Symmetry sectors of spinless fermions on two tetrahedra that share an edge

The bonds ⟨ij⟩ are 1–2, 1–3, 1–4, 2–3, 2–4, 3–4, 3–5, 3–6, 4–5, 4–6, 5–6. N fermions have H = Σ [V nᵢnⱼ − t(cᵢ†cⱼ + cⱼ†cᵢ)]. Enclose the lowest eigenvalue E₀, and find its symmetry, for
  (a) N = 2; t = 1; V = 3
  (b) N = 2; t = 1; V = 6

Bounds are rounded outwards (lower ones down, upper ones up), and the distance from E₀ to the levels of any other sector is rounded down.

(a) Label each site by its occupation, and order the creation operators by site. A symmetry relabels them, and reordering gives a sign. Split the 15 states by their signs under the site swap (1 2)(3 4)(5 6), the site swap (1 5)(2 6)(3 4) and the site swap (1 6)(2 5)(3 4). In a sector, the amplitudes of a few configurations fix the rest, and each row below gives Hψ at one of them.

Sector (+ + +), on 101000: one level, 1.

Sector (+ + −), on 101000: one level, 5.

Sector (+ − +), on 101000: one level, 5.

Sector (+ − −), on 101000, 100010, 100001: [[1, −1, −1], [−4, 0, −2], [−4, −2, 0]]. Its characteristic polynomial is x³ − x² − 12x + 20 = (x − 2)(x² + x − 10). The lowest root is −1/2 − √41/2 ≈ −3.7016.

Sector (− + +), on 101000: one level, 3.

Sector (− + −), on 110000, 101000, 100001: [[3, −4, 0], [−1, 3, −1], [0, −4, 0]]. Its polynomial is x³ − 6x² + x + 12. At x = −1.3 − u, it is −(u³ + 9.9u² + 21.67u + 1.637), which has no zero for u ≥ 0, and at x = −1.2 it has the other sign, 0.432. So the lowest root lies between −1.3 and −1.2.

Sector (− − +), on 110000, 101000, 100010: [[3, −4, 0], [−1, 3, −1], [0, −4, 0]]. Its polynomial is that of (− + −).

Sector (− − −), on 101000, 001100: [[3, 1], [8, 3]]. Its polynomial is x² − 6x + 1. The lowest root is 3 − 2√2 ≈ 0.1716.

So E₀ = −1/2 − √41/2 ≈ −3.7016, in sector (+ − −). Every level of the other sectors is at least 2.40 higher. A bound from the fully symmetric sector alone would have been false.

(b) Split the 15 states by their signs under the site swap (1 2)(3 4)(5 6), the site swap (1 5)(2 6)(3 4) and the site swap (1 6)(2 5)(3 4).

Sector (+ + +), on 101000: one level, 4.

Sector (+ + −), on 101000: one level, 8.

Sector (+ − +), on 101000: one level, 8.

Sector (+ − −), on 101000, 100010, 100001: [[4, −1, −1], [−4, 0, −2], [−4, −2, 0]]. Its polynomial is x³ − 4x² − 12x + 32 = (x − 2)(x² − 2x − 16). The lowest root is 1 − √17 ≈ −3.1231.

Sector (− + +), on 101000: one level, 6.

Sector (− + −), on 110000, 101000, 100001: [[6, −4, 0], [−1, 6, −1], [0, −4, 0]]. Its polynomial is x³ − 12x² + 28x + 24. At x = −0.7 − u, it is −(u³ + 14.1u² + 46.27u + 1.823), and at x = −0.6 it is 2.664. So the lowest root lies between −0.7 and −0.6.

Sector (− − +), on 110000, 101000, 100010: [[6, −4, 0], [−1, 6, −1], [0, −4, 0]]. Its polynomial is that of (− + −).

Sector (− − −), on 101000, 001100: [[6, 1], [8, 6]]. Each diagonal entry, less the sizes of the rest of its row, gives the start of a Gershgorin disc: 5, −2. So no level is below −2.

So E₀ = 1 − √17 ≈ −3.1231, in sector (+ − −). Every level of the other sectors is at least 1.12 higher. A bound from the fully symmetric sector alone would have been false.